Two unequal rooms joined by one door

The hard box 0 < x < 7, 0 < y < 7 has a thin hard wall at x = 5, open for 1 < y < 6. Bound the lowest levels of the continuum −∇².

Bounds, including those on the lowest level's shift, are rounded outwards (lower ones down, upper ones up). Gaps, percentages and the shift come from the printed numbers.

Without the wall, the first levels are 2π²/49 = 0.4028 and 5π²/49 = 1.007. With the door shut, the first is 74π²/1225 = 0.5962. At energy E, the mode sin qy with q = mπ/7 has κ = √(q² − E), and with unit value at the wall and zero at both ends, its slope drops there by D = κ(coth 5κ + coth 2κ).

Weinstein's method lowers the levels by relaxing ψ = 0 on the wall to the single condition ∫gψ dy = 0. Take g = 1 on (0, 0.75), 6 on (0.75, 1), 6 on (6, 6.25) and 1 on (6.25, 7), so that G = ∫g sin qy dy = [1 + 5 cos(3q/4) − 6 cos(q) + 6 cos(6q) − 5 cos(25q/4) − cos(7q)]/q. At E = 0.43:

m | κ | D | G | G²/D ≤
1 | 0.4781i | −0.1746 | 1.3975 | −11.18
3 | 1.1759 | 2.373 | 3.454 | 5.03
5 | 2.146 | 4.293 | 3.726 | 3.24
7 | 3.0724 | 6.145 | 2.206 | 0.80
9 | 3.9856 | 7.971 | −0.113 | 0.01
11 | 4.893 | 9.786 | −1.851 | 0.36
13 | 5.797 | 11.59 | −2.076 | 0.38
15 | 6.700 | 13.40 | −0.818 | 0.05
17 | 7.601 | 15.20 | 1.022 | 0.07
19 | 8.502 | 17.00 | 2.277 | 0.31

The modes that the table skips have G = 0. The later terms add at most 0.71, for a total of at most −0.22. A negative total means that the constraint removes the one level below E, so λ₁ ≥ 0.43. From above, let ψ solve −∇²ψ = Eψ in each room. Across the door it is piecewise linear, with 0 at the ends and 1 at 1.5, 2 at 3.5 and 1 at 5.5. Its transform is F = [−2 sin(q) + 3/2 sin(3q/2) + sin(7q/2) + 3/2 sin(11q/2) − 2 sin(6q)]/q². At E = 0.438:

m | κ | D | F | F²D ≤
1 | 0.486394i | −0.23498 | 5.6347 | −7.460
3 | 1.1725 | 2.367 | −1.2118 | 3.476
5 | 2.144 | 4.289 | −0.555 | 1.322
7 | 3.071 | 6.142 | −0.4053 | 1.009
9 | 3.9846 | 7.969 | 0.212 | 0.359
11 | 4.892 | 9.784 | 0.230 | 0.518
13 | 5.797 | 11.59 | 0.1353 | 0.213
15 | 6.699 | 13.40 | −0.1016 | 0.139
17 | 7.601 | 15.20 | −0.096 | 0.141
19 | 8.501 | 17.00 | −0.0476 | 0.039

The modes that the table skips have F = 0. The later terms add at most 0.147, for a total of at most −0.097. This has the sign of ∫|∇ψ|² − Eψ², so λ₁ ≤ 0.438. With several functions of each kind the sums become matrices, whose negative eigenvalues count the levels. The first row below starts afresh, with a constant g on each piece of wall and a single hat function in each door, and later rows subdivide these, most finely near the wall's tips.

functions g, ψ | λ₁ | λ₂ | λ₃ | λ₄ | λ₁'s gap/shift | time
2, 1 | 0.424 to 0.456 | 1.038 to 1.087 | 1.07 to 1.21 | 1.74 to 2.02 | 20% | 0.2 s
6, 5 | 0.4307 to 0.4366 | 1.048 to 1.060 | 1.090 to 1.120 | 1.78 to 1.91 | 3.6% | 0.2 s
12, 11 | 0.4320 to 0.4334 | 1.050 to 1.054 | 1.093 to 1.098 | 1.793 to 1.809 | 0.86% | 0.2 s
26, 23 | 0.43249 to 0.43263 | 1.051 to 1.052 | 1.094 to 1.096 | 1.795 to 1.799 | 0.086% | 0.4 s

The shift of λ₁ from the shut room is 0.1635 to 0.1638, and the table divides by the first. That is 85% of what removing the wall would give, with 71% of it open.